A few dressed operators in place of all of T1 and T2: 9 electrons in 8 orbitals of HS···H···AlH₂ with H1 1.37 Å from S and 2.25 Å from Al

The reacting complex HS···H···AlH₂, with H1 1.37 Å from S and 2.25 Å from Al, in a straight line. Bond lengths in Å: S–H3 1.33. We keep 9 electrons in 8 localized ROHF/6-31G* orbitals of the doublet, and freeze the other 24. Filled in the mean field: 1 = σ(S–H3), 2 = sp(S), 3 = σ(H1–S), 4 = p(S). Half filled: 5 = sp(Al). Empty: 6 = p(Al), 7 = σ*(S–H3), 8 = σ*(H1–S).

H = Σ h_pq E_pq + ½ Σ (pq|rs)(E_pq E_rs − δ_qr E_ps), where E_pq = a_p†a_q + b_p†b_q, and a and b annihilate up and down electrons. Our bounds are for this finite model, defined by these rounded integrals, with h_pq = h_qp, (pq|rs) = (qp|rs) = (rs|pq) and all others zero. Repulsion integrals under 15 were replaced by their mean field. All energies are in millihartree.
h11 = −3711, h22 = −3657, h33 = −3725, h44 = −3346, h55 = −1998, h66 = −1386, h77 = −2918, h88 = −2785, h12 = −217, h13 = −147, h15 = 4, h17 = −351, h18 = 70, h23 = −212, h25 = 32, h27 = −77, h28 = 154, h35 = 324, h37 = −51, h38 = 175, h46 = 51, h57 = 1, h58 = −497, h78 = −42
(11|11) = 634, (11|22) = 364, (11|33) = 353, (11|44) = 391, (11|55) = 192, (11|66) = 134, (11|77) = 547, (11|88) = 329, (22|22) = 570, (22|33) = 360, (22|44) = 447, (22|55) = 192, (22|66) = 130, (22|77) = 384, (22|88) = 355, (33|33) = 608, (33|44) = 382, (33|55) = 283, (33|66) = 183, (33|77) = 344, (33|88) = 526, (44|44) = 459, (44|55) = 199, (44|66) = 138, (44|77) = 378, (44|88) = 352, (55|55) = 354, (55|66) = 280, (55|77) = 189, (55|88) = 282, (66|66) = 312, (66|77) = 133, (66|88) = 192, (77|77) = 527, (77|88) = 321, (88|88) = 506
(12|12) = 19, (14|14) = 26, (17|17) = 133, (23|23) = 21, (24|24) = 79, (27|27) = 46, (28|28) = 37, (34|34) = 24, (35|35) = 30, (38|38) = 128, (47|47) = 20, (48|48) = 17, (56|56) = 30, (58|58) = 35
(11|12) = 32, (11|13) = 17, (11|17) = −44, (11|18) = −17, (11|27) = 66, (11|35) = −48, (11|37) = 26, (11|38) = −47, (11|58) = 62, (11|78) = −16, (22|17) = 86, (22|25) = 28, (22|27) = −22, (22|35) = −56, (22|38) = −69, (22|46) = −17, (22|58) = 76, (22|78) = 24, (33|13) = 20, (33|17) = 58, (33|18) = −26, (33|23) = 35, (33|25) = −20, (33|28) = −60, (33|35) = −44, (33|38) = 74, (33|58) = 68, (44|12) = 19, (44|17) = 68, (44|23) = 20, (44|28) = −17, (44|35) = −52, (44|38) = −52, (44|46) = −16, (44|58) = 67, (55|17) = 15, (55|25) = −19, (55|28) = −17, (55|35) = 33, (55|38) = 37, (55|58) = −27, (66|35) = 26, (66|38) = 22, (66|58) = −40, (77|17) = −55, (77|27) = 41, (77|35) = −46, (77|37) = 15, (77|38) = −46, (77|58) = 60, (88|17) = 53, (88|18) = −18, (88|23) = 16, (88|28) = −40, (88|35) = −23, (88|38) = 90, (88|58) = 57
(12|17) = 17, (12|27) = 24, (14|24) = 22, (14|47) = 19, (17|35) = −15, (17|38) = −19, (17|58) = 17, (23|28) = −24, (24|34) = 20, (24|47) = 16, (24|48) = −16, (25|28) = 17, (27|28) = 19, (34|48) = −17, (35|38) = 32, (35|58) = −22

Can we bound the energy E of the lowest doublet to within 0.2 with a few well-chosen sums of cubic operators? The variational 2-RDM (two-electron reduced density matrix) lower bound, or bootstrap, is a semidefinite program. Its unknowns are the one- and two-body moments (expectation values), and it minimizes ⟨H⟩ under conditions that the true state meets. The moments that it finds, the minimizer, need not be those of any state. They can be taken real, and averaged over spin rotations and the changes of orbitals' signs that leave H unchanged. For an open shell, averaging over rotations makes the program smaller but the bound weaker. We start with the sum rules ⟨N⟩ = 9, ⟨E_pq N⟩ = 9⟨E_pq⟩ and ⟨S²⟩ = ¾, and with ⟨O†O⟩ ≥ 0 for every O that removes two electrons (the P condition), adds two (Q) or moves one (G). The three-index conditions T1 and T2 are large, so we impose them only on a few chosen operators, such as eigenvectors of their matrices at the current minimizer. Each can give a separate inequality, or a row of a small matrix, which covers their combinations too. At each step we try further conditions, shortlist them by their results, and from that list keep the cheapest that meets the target, or else the cheapest that gains at least three quarters as much as the best.

For orbital 1, say, α1 = a1†a1, β1 = b1†b1, α1′ = 1 − α1, n1 = E11, m1 = 2 − n1, q1 = n1 − 1, S1 is its spin, and z1, s1 and d1 project on zero, single and double occupation. A configuration lists the number of electrons in each orbital. The upper bound comes from a trial state, here the lowest doublet eigenvector, at −18084.301. Its main configurations, with their weights rounded down, are 22221000 97.5%, 02221020 0.91%, 22021002 0.76%, 22121001 0.20%, 22022001 0.08%, 20221020 0.08%. Numbers are computed in floating point unless they are called proved. Proved bounds are rounded outwards. Unproved energies and gains can be off by 1 in their last digit, as we round them so that they add up. Working uses the printed numbers, an expectation value given without working uses the unrounded moments, and a 0 may be a small number rounded.

Step 1. P, Q and G give −18088.276, which leaves a gap of 3.975. We show a few of the moments, rounded, in units of 10⁻⁴. We mostly pick ones that differ a lot from the trial state's, or that a test below depends on.
moment | meaning | trial state | minimizer
d8 | σ*(H1–S) doubly occupied | 87 | 116
s5 | sp(Al) singly occupied | 9981 | 9912
S1·S5 | spin correlation of σ(S–H3) and sp(Al) | 0 | 38
S5·S7 | spin correlation of sp(Al) and σ*(S–H3) | 0 | 52
S5·S8 | spin correlation of sp(Al) and σ*(H1–S) | −12 | −81
E83 | an electron from σ(H1–S) to σ*(H1–S) | 8 | −7
E85 | an electron from sp(Al) to σ*(H1–S) | 42 | 153
Against the trial state, the minimizer changes the terms of H that move no electrons by +8.30. Among the others, it saves most on moving an electron from σ(H1–S) to σ*(H1–S) (−1.69), then an electron from sp(Al) to σ*(H1–S) (−1.64), then a pair from σ(H1–S) to σ*(H1–S) (−1.24).

Erdahl's T1 condition is ⟨O†O + OO†⟩ ≥ 0 for any sum O of products of three annihilators. The three-body terms cancel. T2 is like T1, but for products of a creator followed by two annihilators.
We count one eigenvector for each spin multiplet, and mark the quartets with a star. T1's lowest eigenvalues are −72, −49, −36*, −29, −27, −23, −22, −20, −17, −14. T2's lowest eigenvalues are −78, −71, −68, −63*, −61, −58, −51, −50, −46, −43. The lowest eigenvector of T2 begins 0.74 a7†b7a5 − 0.38 a7†a7b5 + 0.36 b7†b7b5 + 0.16 b5†b7b1 − 0.12 a1†a5b1. These terms carry 86% of its weight, and on their own give ⟨O†O + OO†⟩ = −54.

To find the numbered tests, we scan thousands of simple three-index inequalities at the minimizer, and pick a few that it breaks, favouring short ones with a large estimated gain.

(1) This tests a diagonal element of T2 on sp(Al) and σ*(H1–S), with u = b8†a5a8, writing (u,v) for ⟨u†v + vu†⟩.
(u,u) = ⟨α5α8β8′ + α5′α8′β8⟩ = ⟨½ n8 − d8 + ⅔ S5·S8⟩ = ½(242) − 116 + ⅔(−81) = −49, which is impossible. The trial state gives 14.5.

T2′ extends T2 by letting each of its two squares add its own single annihilators, on any of the same orbitals, to O. Three sets in braces give the orbitals for each of O's three factors. Eigenvectors halfway to the trial state are taken at the mean of its moments and the minimizer's.
A condition's cost is its number of Lagrange multipliers: one for an equation or inequality, and r(r + 1)/2 for each spin block with r rows, which makes 6304 for P, Q and G. Its gain is the rise in the bound when we add it and solve again.
condition | cost | gain
T2 on {8}†{5}{8} | 4 | 0.237
8 lowest T1 eigenvectors as separate inequalities | 8 | 0.420
8 lowest T2 eigenvectors as separate inequalities | 8 | 0.617
16 lowest T1 eigenvectors as separate inequalities | 16 | 0.544
8 lowest T1 eigenvectors as one matrix | 29 | 0.675
8 lowest T1 eigenvectors halfway to the trial state as one matrix | 29 | 0.919
8 lowest T2 eigenvectors as one matrix | 29 | 0.674
8 lowest T2 eigenvectors halfway to the trial state as one matrix | 29 | 1.059
16 lowest T2 eigenvectors as one matrix | 108 | 0.942
T1 on {1,5}{3,5}{7,8} | 126 | 0.372
T2′ on the commutators [H, a_p] | 300 | 0.000
We keep the 8 lowest T2 eigenvectors halfway to the trial state as one matrix, and the gap falls to 2.916.

Step 2.
moment | meaning | trial state | minimizer
n6 | electrons in p(Al) | 0 | 49
z3 | σ(H1–S) empty | 87 | 101
S3·S5 | spin correlation of σ(H1–S) and sp(Al) | −10 | −48
E83 | an electron from σ(H1–S) to σ*(H1–S) | 8 | −3
E83² | a pair from σ(H1–S) to σ*(H1–S) | −1748 | −1862

T1's lowest eigenvalues are −43, −32, −23, −22, −18, −16*, −15, −13, −11, −11. T2's lowest eigenvalues are −62, −49, −43, −39*, −37, −34, −33, −30, −29, −28. The lowest eigenvector of T2 begins 0.71 a8†b8a5 − 0.37 a8†a8b5 + 0.33 b8†b8b5 − 0.16 b5†b8b3 − 0.13 a5†a8b3. These terms carry 79% of its weight, and on their own give ⟨O†O + OO†⟩ = 3, so the small terms are what makes it negative.

(2) This tests a diagonal element of T2 on σ(H1–S) and sp(Al), with u = b3†a3a5.
(u,u) = ⟨α3β3′α5 + α3′β3α5′⟩ = ⟨½ m3 − z3 + ⅔ S3·S5⟩ = ½(224) − 101 + ⅔(−48) = −21, which is impossible. The trial state gives 9.9. Mixing in 21/30.9 ≈ 68% of the trial state would repair it, so alone it can close at most that much of the gap.

To search for good orbitals for a type of condition, we estimate the gains of many choices, solve with up to three of the most promising, and list the best. Other candidates may just take the orbitals of a numbered test. In all we solve with 11 conditions, and list 10.
condition | cost | gain
lowest T1 eigenvector | 1 | 0.163
(2) alone | 1 | 0.050
8 lowest T1 eigenvectors as separate inequalities | 8 | 0.289
8 lowest T2 eigenvectors as separate inequalities | 8 | 0.314
16 lowest T1 eigenvectors as separate inequalities | 16 | 0.326
8 lowest T1 eigenvectors as one matrix | 29 | 0.403
8 lowest T2 eigenvectors as one matrix | 29 | 0.428
16 lowest T2 eigenvectors as one matrix | 108 | 0.622
8 lowest T2 eigenvectors in one matrix with those kept | 108 | 0.588
T1 on {3}{1,3,8}{5,7,8} | 120 | 0.223
We keep the 16 lowest T2 eigenvectors as one matrix, and the gap falls to 2.294.

Step 3.
moment | meaning | trial state | minimizer
n6 | electrons in p(Al) | 0 | 27
s5 | sp(Al) singly occupied | 9981 | 9938
m3n8 | holes in σ(H1–S) times electrons in σ*(H1–S) | 360 | 395
S3·S5 | spin correlation of σ(H1–S) and sp(Al) | −10 | −22
E83² | a pair from σ(H1–S) to σ*(H1–S) | −1748 | −1824

T1's lowest eigenvalues are −18, −18, −13, −10, −8.5, −7.9, −7.3, −6.8, −6.2*, −5.2. T2's lowest eigenvalues are −24, −21, −19, −17, −17, −17, −16, −15, −15, −14. The lowest eigenvector of T2 begins 0.50 a8†b8a5 − 0.26 a8†a8b5 + 0.24 b8†b8b5 − 0.21 b5†b8b3 − 0.20 a2†b5a5. These terms carry 46% of its weight, and on their own give ⟨O†O + OO†⟩ = 16.

(3) This tests the amplitude for moving an electron from sp(S) to σ(H1–S) with the T1 operators u = a3a5a8 and v = a2a5a8.
(u,u) = ⟨α3α5α8 + α3′α5′α8′⟩ = ⟨¼ m3 + ¼ n8 − ¼ m3q5 − ¼ m3n8 + ¼ q5n8 + ⅓ S3·S5 + ⅓ S3·S8 + ⅓ S5·S8⟩ = −3, which is already impossible
(v,v) = ⟨α2α5α8 + α2′α5′α8′⟩ = ⟨¼ m2 + ¼ n8 − ¼ m2q5 − ¼ m2n8 + ¼ q5n8 + ⅓ S2·S5 + ⅓ S2·S8 + ⅓ S5·S8⟩ = 55
(u,v) = ⟨−a3†a2 + a3†a2α5 + a3†a2α8⟩ = ⟨−⅓ E32 + ⅙ E32q5 + ⅙ E32n8 − ⅙ E52E35 − ⅙ E82E38⟩ = 7
For O = 7u − v, (O,O) = 49(−3) + 55 − 14(7) = −190, which is impossible. The trial state gives 253.

We solve with 11 conditions, and list 10.
condition | cost | gain
(3) with any coefficients | 3 | 0.020
8 lowest T1 eigenvectors as separate inequalities | 8 | 0.149
8 lowest T2 eigenvectors as separate inequalities | 8 | 0.198
8 lowest T1 eigenvectors as one matrix | 36 | 0.365
8 lowest T1 eigenvectors halfway to the trial state as one matrix | 36 | 0.475
8 lowest T2 eigenvectors as one matrix | 36 | 0.308
16 lowest T1 eigenvectors as one matrix | 108 | 0.424
16 lowest T2 eigenvectors as one matrix | 121 | 0.434
T1 on {3,8}{2,3,8}{2,5,8} | 146 | 0.075
8 lowest T2 eigenvectors in one matrix with those kept | 441 | 0.570
We keep the 8 lowest T1 eigenvectors halfway to the trial state as one matrix, and the gap falls to 1.819.

Step 4.
moment | meaning | trial state | minimizer
d7 | σ*(S–H3) doubly occupied | 111 | 115
n6 | electrons in p(Al) | 0 | 40
s5 | sp(Al) singly occupied | 9981 | 9943
E83² | a pair from σ(H1–S) to σ*(H1–S) | −1748 | −1817
E81E87 | electrons from σ(S–H3) to σ*(H1–S) and from σ*(S–H3) to σ*(H1–S) | 0 | −12
Against the trial state, the minimizer changes the terms of H that move no electrons by +3.25. Among the others, it saves most on moving a pair from σ(H1–S) to σ*(H1–S) (−0.88), then an electron from sp(Al) to σ*(H1–S) (−0.53), then an electron from σ(H1–S) to sp(Al) (−0.41).

T1's lowest eigenvalues are −11, −9.3, −8.4, −6.5, −4.6*, −4.4, −4.1, −3.2, −3.1, −2.9. T2's lowest eigenvalues are −20, −16, −16, −14, −14, −13, −12, −12, −11, −11*. The lowest eigenvector of T2 begins 0.53 a8†b8a5 + 0.28 b8†b8b5 − 0.26 b5†b8b3 − 0.25 a8†a8b5 − 0.20 a6†b8a6. These terms carry 53% of its weight, and on their own give ⟨O†O + OO†⟩ = 13.

(4) This tests the amplitude for moving an electron from σ*(S–H3) to σ*(H1–S) with the T2 operators u = b7†a1a7, v = b7†a7a8 and w = b8†a1a7.
(u,u) = ⟨α1α7β7′ + α1′α7′β7⟩ = ⟨½ n7 − d7 + ⅔ S1·S7⟩ = ½(245) − 115 + ⅔(−9) = 1.5
(v,v) = ⟨α7β7′α8 + α7′β7α8′⟩ = ⟨½ n7 − d7 + ⅔ S7·S8⟩ = ½(245) − 115 + ⅔(−4) ≈ 4.8
(w,w) = ⟨α1α7β8′ + α1′α7′β8⟩ = ⟨½ n7 − ¼ m1n7 + ¼ m1n8 − ¼ n7n8 + ⅓ S1·S7 + ⅓ S1·S8 + ⅓ S7·S8⟩ = ½(245) − ¼(408) + ¼(33) − ¼(56) + ⅓(−9) + ⅓(1) + ⅓(−4) = 10.75
(u,v) = ⟨−a8†a1α7 + a8†a1β7⟩ = ⟨⅙ E81n7 + ⅓ E71E87⟩ = ⅙(−6) + ⅓(2) ≈ −0.3
(u,w) = ⟨b8†b7α1′ − b8†b7α7⟩ = ⟨−½ n7E87 + ⅓ E87m1 − ⅙ E81E17⟩ = −½(19) + ⅓(11) − ⅙(5) ≈ −6.7
(v,w) = ⟨a8†b8†b7a1⟩ = ⟨½ E81E87⟩ = ½(−12) = −6
For O = 2u + v + w, (O,O) = 4(1.5) + 4.8 + 10.75 + 4(−0.3) + 4(−6.7) + 2(−6) = −18.45, which is impossible. The trial state gives 13.1. So alone it can close at most 18.45/31.55 ≈ 58% of the gap.

We solve with 11 conditions, and list 10.
condition | cost | gain
lowest T2 eigenvector | 1 | 0.091
(4) alone | 1 | 0.016
8 lowest T1 eigenvectors as separate inequalities | 8 | 0.079
8 lowest T2 eigenvectors as separate inequalities | 8 | 0.142
8 lowest T1 eigenvectors as one matrix | 29 | 0.100
8 lowest T2 eigenvectors as one matrix | 36 | 0.209
16 lowest T1 eigenvectors as one matrix | 108 | 0.136
8 lowest T1 eigenvectors in one matrix with those kept | 121 | 0.169
T2 on {7,8}†{1,8}{5,7} | 172 | 0.024
8 lowest T2 eigenvectors in one matrix with those kept | 441 | 0.438
We keep the 8 lowest T2 eigenvectors in one matrix with those kept, and the gap falls to 1.381.

Step 5. The unit is now 10⁻⁵.
moment | meaning | trial state | minimizer
d7 | σ*(S–H3) doubly occupied | 1106 | 1137
n6 | electrons in p(Al) | 4 | 269
s5 | sp(Al) singly occupied | 99808 | 99585
S1·S7 | spin correlation of σ(S–H3) and σ*(S–H3) | −64 | −82
E83² | a pair from σ(H1–S) to σ*(H1–S) | −17477 | −17882

T1's lowest eigenvalues are −55, −51, −43, −40, −34*, −32, −30, −25, −23, −21. T2's lowest eigenvalues are −110, −96, −90, −83, −78, −77, −72, −68, −66, −64. The lowest eigenvector of T2 begins 0.29 a7†b5a5 − 0.27 a7†b7a5 − 0.26 a1†b5a5 − 0.24 a7†a7b1 + 0.18 b5†b7b5. These terms carry 31% of its weight, and on their own give ⟨O†O + OO†⟩ = 1706.

(5) This tests the amplitude for moving an electron from σ*(S–H3) to σ*(H1–S) with the T2 operators u = b7†a1a7, v = b8†a1a7 and w = b1†a1a7.
(u,u) = ⟨α1α7β7′ + α1′α7′β7⟩ = ⟨½ n7 − d7 + ⅔ S1·S7⟩ = ½(2403) − 1137 + ⅔(−82) ≈ 9.8
(v,v) = ⟨α1α7β8′ + α1′α7′β8⟩ = ⟨½ n7 − ¼ m1n7 + ¼ m1n8 − ¼ n7n8 + ⅓ S1·S7 + ⅓ S1·S8 + ⅓ S7·S8⟩ = ½(2403) − ¼(4056) + ¼(248) − ¼(383) + ⅓(−82) + ⅓(14) + ⅓(−46) ≈ 116
(w,w) = ⟨α1β1′α7 + α1′β1α7′⟩ = ⟨½ m1 − z1 + ⅔ S1·S7⟩ = ½(2149) − 949 + ⅔(−82) ≈ 71
(u,v) = ⟨b8†b7α1′ − b8†b7α7⟩ = ⟨−½ n7E87 + ⅓ E87m1 − ⅙ E81E17⟩ = −½(159) + ⅓(92) − ⅙(62) ≈ −59
(u,w) = ⟨b7†b1α1′ − b7†b1α7⟩ = ⟨−½ E71n7 + ½ E71m1⟩ = −½(84) + ½(52) = −16
(v,w) = ⟨b8†b1α1′ − b8†b1α7⟩ = ⟨½ E81m1 − ⅓ E81n7 − ⅙ E71E87⟩ = ½(29) − ⅓(8) − ⅙(36) ≈ 5.8
For O = 5u + 2v + w, (O,O) = 25(9.8) + 4(116) + 71 + 20(−59) + 10(−16) + 4(5.8) ≈ −537, which is impossible. The trial state gives 346.

We solve with 11 conditions, and list 10.
condition | cost | gain
lowest T1 eigenvector | 1 | 0.016
(5) with any coefficients | 6 | 0.012
8 lowest T1 eigenvectors as separate inequalities | 8 | 0.053
8 lowest T2 eigenvectors as separate inequalities | 8 | 0.141
8 lowest T1 eigenvectors as one matrix | 29 | 0.079
8 lowest T2 eigenvectors as one matrix | 36 | 0.176
16 lowest T2 eigenvectors as one matrix | 108 | 0.263
8 lowest T1 eigenvectors in one matrix with those kept | 121 | 0.127
T1 on {2,3}{5,7}{5,8} | 126 | 0.010
8 lowest T2 eigenvectors in one matrix with those kept | 709 | 0.300
We keep the 16 lowest T2 eigenvectors as one matrix, and the gap falls to 1.118.

Step 6.
moment | meaning | trial state | minimizer
n6 | electrons in p(Al) | 4 | 170
s5 | sp(Al) singly occupied | 99808 | 99688
z4 | p(S) empty | 36 | 63
S4·S5 | spin correlation of p(S) and sp(Al) | 0 | 13
E83² | a pair from σ(H1–S) to σ*(H1–S) | −17477 | −17822

T1's lowest eigenvalues are −32, −28, −23, −14, −14, −13*, −13, −13, −10, −5.0. T2's lowest eigenvalues are −61, −59, −54, −53, −48, −46*, −45, −42, −39, −36. The lowest eigenvector of T2 begins 0.45 a2†a5b2 − 0.23 a2†b5a2 + 0.23 a1†a8b2 + 0.22 b2†b5b2 + 0.19 a2†b5a5. These terms carry 39% of its weight, and on their own give ⟨O†O + OO†⟩ = 30.

(6) This tests the spins and occupations of p(S) and sp(Al) with the T2′ operators u = a4E45 and v = m4a5.
(u,u) = ⟨m4 − z4 − 2 S4·S5⟩ = 136 − 63 − 2(13) = 47
(v,v) = ⟨m4 + 2 z4⟩ = 136 + 2(63) = 262
(u,v) = ⟨½ m4 + z4⟩ = ½(136) + 63 = 131
For O = 2u − v, (O,O) = 4(47) + 262 − 4(131) = −74, which is impossible. The trial state gives 14.5.

condition | cost | gain
lowest T1 eigenvector | 1 | 0.019
(6) with any coefficients | 3 | 0.001
8 lowest T1 eigenvectors as separate inequalities | 8 | 0.027
8 lowest T2 eigenvectors as separate inequalities | 8 | 0.096
8 lowest T1 eigenvectors as one matrix | 29 | 0.034
8 lowest T2 eigenvectors as one matrix | 29 | 0.123
8 lowest T2 eigenvectors halfway to the trial state as one matrix | 29 | 0.151
8 lowest T1 eigenvectors in one matrix with those kept | 121 | 0.062
T2 on {2,3,7,8}†{7}{1,8} | 172 | 0.005
8 lowest T2 eigenvectors in one matrix with those kept | 1296 | 0.299
We keep the 8 lowest T2 eigenvectors in one matrix with those kept, and the gap falls to 0.819.

We stop here, at our limit of six steps.

These six additions cost 2018, and fall short of the target. Leaving out each addition in turn would lose 0.000, 0.000, 0.203, 0.000, 0.000 and 0.299. For comparison, P, Q and G would leave 1.806 with all of T1 at a cost of 15792, or 0.076 with all of T2′ at a cost of 164856.

For the member of the multiplet with Sz = S, which S₊ annihilates, instead of the average over rotations, P, Q and G alone would cost 18200 and leave an energy gap of 1.792.

For the conditions that we kept, the Lagrange multipliers write H as a constant plus terms with nonnegative expectation values (a sum-of-squares certificate, too long to print). Rounding them and the trial state, checking in exact arithmetic and rounding the result outwards proves −18085.121 ≤ E ≤ −18084.301.
Evaluating the certificate in the trial state shows where the remaining gap is, rounded so as to add up: 0.017 in P, 0.079 in Q, 0.184 in G, 0.102 in step 3's addition and 0.437 in step 6's addition. The other conditions have under 0.001 each.